The spin of three strongly repelling electrons on an eight-dot piece of the triangular lattice

The dots, with one orbital each, lie on a triangular grid:

     1
   2   3
 4   5   6   7
       8

The 12 nearest-neighbour bonds are 1–2–3, 4–5–6–7, 1–3, 2–4, 2–5, 3–5, 3–6, 5–8 and 6–8. The Hamiltonian is H = −t Σ hᵢⱼ + U Σ nᵢ↑nᵢ↓, where hᵢⱼ = Σσ (c†ᵢσ cⱼσ + h.c.) hops along a bond. Here t = −1, so energies are in units of |t|.

This finite Hubbard model holds three electrons, and E(S) is its lowest energy with total spin S. Which spin does the ground state have at large U, and from which U on can that be proved?

Each U that suffices for the proof is rounded up, as are bounds marked ≤, and any U up to which a trial state wins is rounded down. Ratios and percentages come from the printed numbers.

The one-electron levels are −1.9552, −1.7491, −1.3867, −0.6472, 0.0913, 0.7002, 1.4627 and 3.4840. The fully polarized state fills the lowest three, for an energy of −5.0910 at any U. Let T be the hopping, P project on states with no doubly occupied dot, and Q = 1 − P. At U = ∞ only PTP is left.

S | multiplets in P | in Q | lowest of T | lowest of PTP
1/2 | 112 | 56 | −5.6595 | −4.8803
3/2 | 56 | 0 | −5.0910 | −5.0910

The quartet wins at U = ∞, and since that state feels no repulsion, its energy E* ≈ −5.0910 is an upper bound at every U. For another spin, let γ be the height of PTP above E*, and κ the depth of T below E*, so that Q(H − E*)Q ≥ U − κ. With B = QTP, the Schur complement shows that this spin lies above E* once U > κ + ‖B(PTP − E*)⁻¹B†‖, and more crudely once U > κ + ‖B‖²/γ. For S = 1/2 the crude value is about 0.5685 + 16.30/0.2107. Keeping all of QHQ gives the exact U at which the spin passes E*. Each value is rounded up and verified (0.04 s in all), and covers every larger U.

S | κ | γ | ‖B‖² | U that suffices: crude | with the resolvent | with all of QHQ
1/2 | 0.5685 | 0.2107 | 16.30 | 78.0 | 8 | 4.06

So the ground state is a quartet for every U ≥ 4.06. The crude test asks for 19 times that, and the resolvent for 1.97 times. Trial states show where full polarization fails. Moving the top electron to the lowest orbital with its spin reversed gains 0.5685, and costs U times the double occupancy Σ⟨nᵢ↑⟩⟨nᵢ↓⟩ = 0.1214×0.0508 + 0.2298×0.0215 + 0.3448×0.3447 + 0.0666×0.0539 + 0.5220×0.0944 + 0.4208×0.2197 + 0.1232×0.0575 + 0.1713×0.1575 ≈ 0.309. A Gutzwiller factor g on the doubly occupied amplitudes trades one for the other.

g | ⟨T⟩ − E* ≤ | double occupancy ≤ | beats E* for U <
1 | −0.5685 | 0.30937 | 1.83
0.7 | −0.4502 | 0.17999 | 2.50
0.5 | −0.2083 | 0.10071 | 2.06
0.3 | 0.1862 | 0.03876 | never

The best state with one reversed spin beats E* up to U = 4.05. The threshold for full polarization therefore lies between 4.05 and 4.06. The table's best Gutzwiller state gets to 62% of the latter. Uncertified values of E(S) − E*, for the spins that depend on U, are:

U | S = 1/2
0.5 | −0.428
1 | −0.316
2 | −0.157
5 | 0.036
10 | 0.119

Other electron numbers N < 8 go the same way. Near ties at U = ∞ are left undecided.

N | E* | other S | κ | γ | ‖B‖² | U with the resolvent | with all of QHQ
2 | −3.7043 (S = 1) | 0 | 0.2061 | 0.2922 | 15.04 | 5.49 | 1.58
4 | −5.7381 (S = 2) | 0 | 1.6705 | 0.2214 | 22.85 | 18.7 | 14.1
4 | the same | 1 | 1.3081 | 0.0967 | 17.01 | 34.5 | 30.3
5 | −5.647 (S = 3/2 or 5/2, within 0.01) | – | – | – | – | – | –
6 | −4.9467 (S = 3) | 0 | 5.2353 | 0.0773 | 26.02 | 113 | 106
6 | the same | 1 | 4.4958 | 0.0463 | 23.55 | 157 | 151
6 | the same | 2 | 2.6554 | 0.0161 | 16.84 | 178 | 174
7 | −3.484 (S = 5/2 or 7/2, within 0.01) | – | – | – | – | – | –